Lowest level of a quantum-well structure with 200 meV barriers

In this cross-section the outer rectangles reach to infinity. The inner columns are 8, 6 and 6 nm wide, and the inner rows, from the top, 6 and 6 nm high.

  1    2    3    4    5
  6   [7]  [8]  [9] [10]
 11   12  [13] [14]  15
 16   17  [18]  19   20

Brackets mark the well material, with V = 0 and effective mass m = 0.1. Elsewhere V = 200 meV and m = 0.1. Bound the lowest level E of −∇·c∇ + V in the plane, where c = (38.1/m) meV·nm², and its binding energy below the continuum of the quantum wells. Then bound the probabilities of some well-occupied rectangles.

Bounds, including those on the binding energy and probabilities, are rounded outwards (lower ones down, upper ones up). Gaps, binding energies and the probabilities' ranges come from the printed bounds.

In meV and nm, c = 381.0 throughout. Motion along any one column or row costs at least that line's one-dimensional lowest level ε.

line | well widths | ε ≥
column 1, 6, 11, 16 | no well | 200
column 2, 7, 12, 17 | 6 nm | 47.6
column 3, 8, 13, 18 | unbounded | 0
column 4, 9, 14, 19 | 12 nm | 17.1
column 5, 10, 15, 20 | 6 nm | 47.6
row 1, 2, 3, 4, 5 | no well | 200
row 6, 7, 8, 9, 10 | unbounded | 0
row 11, 12, 13, 14, 15 | 12 nm | 17.1
row 16, 17, 18, 19, 20 | 6 nm | 47.6

The outermost lines put the continuum's edge between 47.6462 and 47.6463. With ε as the potential along the other axis, and c throughout, the adiabatic bound is E ≥ 18.2 by columns and 22.3 by rows. Hard walls around a 12×12 nm rectangle give E ≤ 381.0×π²/72 ≤ 52.3, too high to show binding.

Hersch's method gives each shared border its own number p, and adds p∫ψ² over that border to the energy on one side and −p∫ψ² on the other, which changes nothing in total. Each rectangle then separates into intervals with these Robin coefficients at their ends (c∂ψ/∂n + pψ = 0), and E is at least the lowest rectangle's level. The table gives each interval's two coefficients and its ground state, with rounded constants and coordinates measured within the rectangle, and adds up the exact levels, each rounded down.

rectangle | x ends: ground state | y ends: ground state | level ≥
1 | (open, −204): exp(0.535x) | (−156, open): exp(−0.409y) | 200 − 109.3 − 63.9 = 26.8
2 | (204, −42): sinh(0.0526x + 0.099) | (−256, open): exp(−0.672y) | 200 − 1.1 − 172.1 = 26.8
3 | (42, 0): cos(0.122(6−x)) | (−260, open): exp(−0.682y) | 200 + 5.6 − 177.5 = 28.1
4 | (0, 48): cos(0.129x) | (−260, open): exp(−0.682y) | 200 + 6.3 − 177.5 = 28.8
5 | (−48, open): exp(−0.126x) | (−252, open): exp(−0.661y) | 200 − 6.1 − 166.7 = 27.2
6 | (open, −286): exp(0.751x) | (244, 156): sin(0.331y + 0.48) | 200 − 214.7 + 41.7 = 27.0
7 | (286, −74): sinh(0.182x + 0.25) | (128, 256): sin(0.322(6−y) + 0.45) | −12.6 + 39.4 = 26.8
8 | (74, 0): cos(0.151(6−x)) | (4, 260): sin(0.218(6−y) + 0.31) | 8.7 + 18.1 = 26.8
9 | (0, 74): cos(0.151x) | (4, 260): sin(0.218(6−y) + 0.31) | 8.7 + 18.1 = 26.8
10 | (−74, open): exp(−0.194x) | (148, 252): sin(0.329(6−y) + 0.46) | −14.4 + 41.3 = 26.9
11 | (open, −78): exp(0.205x) | (36, −244): cosh(0.641y + 0.15) | 200 − 16.0 − 156.5 = 27.5
12 | (78, −220): cosh(0.577x + 0.37) | (24, −128): cosh(0.344y + 0.19) | 200 − 127.1 − 45.0 = 27.9
13 | (220, 12): sin(0.224x + 0.37) | (74, −4): cos(0.144y − 0.93) | 19.0 + 7.8 = 26.8
14 | (−12, 210): sin(0.180(6−x) + 0.32) | (208, −4): sin(0.196y + 0.34) | 12.3 + 14.5 = 26.8
15 | (−210, open): exp(−0.551x) | (180, −148): sinh(0.388y + 1.2) | 200 − 115.8 − 57.3 = 26.9
16 | (open, −254): exp(0.667x) | (open, −36): exp(0.0945y) | 200 − 169.4 − 3.5 = 27.1
17 | (254, −254): exp(0.667x) | (open, −24): exp(0.0630y) | 200 − 169.4 − 1.6 = 29.0
18 | (254, 150): sin(0.331x + 0.46) | (open, −74): exp(0.194y) | 41.6 − 14.4 = 27.2
19 | (−150, 182): sinh(0.393(6−x) + 1.2) | (open, −208): exp(0.546y) | 200 − 58.9 − 113.6 = 27.5
20 | (−182, open): exp(−0.478x) | (open, −180): exp(0.472y) | 200 − 87.0 − 85.1 = 27.9

Hence E ≥ 26.8, set by rectangles 1, 2, 7, 8, 9, 13 and 14. Subdividing tightens this. Each row below uses the optimal p on its grid for the lower bound, and Rayleigh–Ritz with piecewise biquadratic functions for the upper one. Those end in exponential tails.

parts per inner side | per open side | numbers p | lower | upper | gap/binding | time
1 | 1 | 31 | 26.94 | 29.02 | 10% | 9 ms
2 | 2 | 142 | 27.47 | 27.92 | 2.3% | 30 ms
4 | 4 | 604 | 27.69 | 27.80 | 0.55% | 70 ms
8 | 8 | 2488 | 27.762 | 27.790 | 0.14% | 0.3 s
16 | 17 | 10676 | 27.7814 | 27.7881 | 0.034% | 1.9 s

It binds by 19.8581 to 19.8649 meV (the table divides by the first), where the adiabatic bound allows 25.4 and the certificate 20.9.

Add a potential ±v where the ground state has probability P. As a trial state it gives E(±v) ≤ E ± vP, so with E ≤ 27.7881, Hersch's lower bounds on E(+v) and E(−v) confine P.

place | v | E(+v) ≥ | E(−v) ≥ | proved range of P | best trial state
13 | 2 | 28.2287 | 27.2772 | 22.0% to 25.6% | 23.8%
8 | 2 | 28.1910 | 27.3152 | 20.1% to 23.7% | 21.9%
9 | 2 | 28.1740 | 27.3316 | 19.2% to 22.9% | 21.1%
14 | 2 | 28.1471 | 27.3630 | 17.9% to 21.3% | 19.6%
the barrier | 5 | 27.9172 | 27.6027 | 2.5% to 3.8% | 3.2%